Proving the ground-state spin of a square-planar d⁵ complex as the hopping varies

The cluster has seven orbitals and nine electrons, with model parameters in eV:
- ion A: orbitals xz, yz, xy, z² and x²−y² at ε = −14.2, with x²−y² raised by 1; U = 4, J = 0.6
- ligand L: orbitals z² and x²−y² at ε = 0; no interaction
Each atom has Σ εᵢnᵢ + U Σ nᵢ↑nᵢ↓, plus Kanamori's (U − 5J/2)nᵢnⱼ − 2J Sᵢ·Sⱼ + J(c†ᵢ↑c†ᵢ↓cⱼ↓cⱼ↑ + h.c.) for each pair of its orbitals. The hopping −t Σσ (c†ᵢσ cⱼσ + h.c.) has t = 1.5 for A(z²)–L(z²); t = 2.55 for A(x²−y²)–L(x²−y²). Ligand orbitals are named after the d orbitals whose symmetry they share.

Let H(λ) be this Hamiltonian with every hopping multiplied by λ. E(S) is the finite model's lowest energy with nine electrons and total spin S. Which spin is lowest at each point of 0.4 ≤ λ ≤ 2?

Lower bounds are rounded down, intervals where the spin is proved are rounded inwards, and those that contain a crossing outwards. Percentages come from the printed intervals.

Values on a grid prove nothing in between, but each E is a minimum of functions linear in λ, and so is concave. It therefore lies above the chord through any two lower bounds, between their points, and below the straight line ⟨H(λ)⟩ of any one trial state, whose slope is that state's hopping energy per unit λ. The lower bounds below come from verified Cholesky factorizations (the numbers of multiplets are 490 for S = 1/2, 224 for S = 3/2 and 21 for S = 5/2; 0.6 s in all), and the lines from the lowest state at each point, rounded upwards.

λ | E(1/2) ≥ | line above E(1/2) | E(3/2) ≥ | line above E(3/2) | E(5/2) ≥ | line above E(5/2)
0.4 | −46.6842 | −44.3246 − 5.8987λ | −48.0674 | −46.2571 − 4.5254λ | −48.6735 | −47.5697 − 2.7591λ
0.7 | −48.6118 | −43.8517 − 6.8λ | −49.5980 | −45.7404 − 5.5107λ | −49.6010 | −47.2648 − 3.3373λ
1.4 | −53.6634 | −43.1735 − 7.4926λ | −53.7408 | −45.1059 − 6.1677λ | −52.1234 | −46.8442 − 3.7707λ
1.46 | −54.1139 | −43.1297 − 7.5233λ | −54.1117 | −45.0696 − 6.193λ | −52.3501 | −46.8195 − 3.788λ
2 | −58.2343 | −42.7997 − 7.7172λ | −57.5022 | −44.8097 − 6.3462λ | −54.4270 | −46.6443 − 3.8913λ

The lines above E(1/2) from λ = 1.46 and 2 meet at λ ≈ 1.70191, at a height of −55.9337. The nearest rival chord, under E(3/2), is at −55.6306 there and clears both ends too, so S = 1/2 on that whole interval. Between λ = 0.4 and 0.7, the chord under E(3/2) minus the line −47.5697 − 2.7591λ above E(5/2) goes from 0.60594 to −0.09693, which gives S = 5/2 from 0.4 up to 0.658. Between λ = 1.4 and 0.7, the chord under E(5/2) minus the line −45.1059 − 6.1677λ above E(3/2) goes from 1.61728 to −0.17771, which gives S = 3/2 from 1.4 down to 0.770. Between λ = 2 and 1.46, the chord under E(3/2) minus the line −42.7997 − 7.7172λ above E(1/2) goes from 0.7319 to −0.044888, which gives S = 1/2 from 2 down to 1.492. The points were chosen one at a time, each near the middle of a long stretch that was still open. Using every interval's chords and the lines from its two ends, they decide this much:

point added | proved | share of the range left open
0.4 and 2 | S = 5/2 on (0.4, 0.59); S = 3/2 on (0.89, 1.16); S = 1/2 on (1.6, 2) | 46%
1.4 | S = 5/2 on (0.4, 0.6); S = 3/2 on (0.81, 1.45); S = 1/2 on (1.47, 2) | 14%
0.7 | S = 5/2 on (0.4, 0.701); S = 3/2 on (0.702, 1.453); S = 1/2 on (1.464, 2) | 0.75%
1.46 | S = 5/2 on (0.4, 0.70112); S = 3/2 on (0.70164, 1.45808); S = 1/2 on (1.4585, 2) | 0.059%

The sextet and the quartet cross somewhere in 0.70112 ≤ λ ≤ 0.70164. At λ = 0.7 their lines' slopes are −3.3373 and −5.5107, so raising λ favours the quartet. The quartet and the doublet cross somewhere in 1.45808 ≤ λ ≤ 1.45850. At λ = 1.46 their lines' slopes are −6.193 and −7.5233, so raising λ favours the doublet.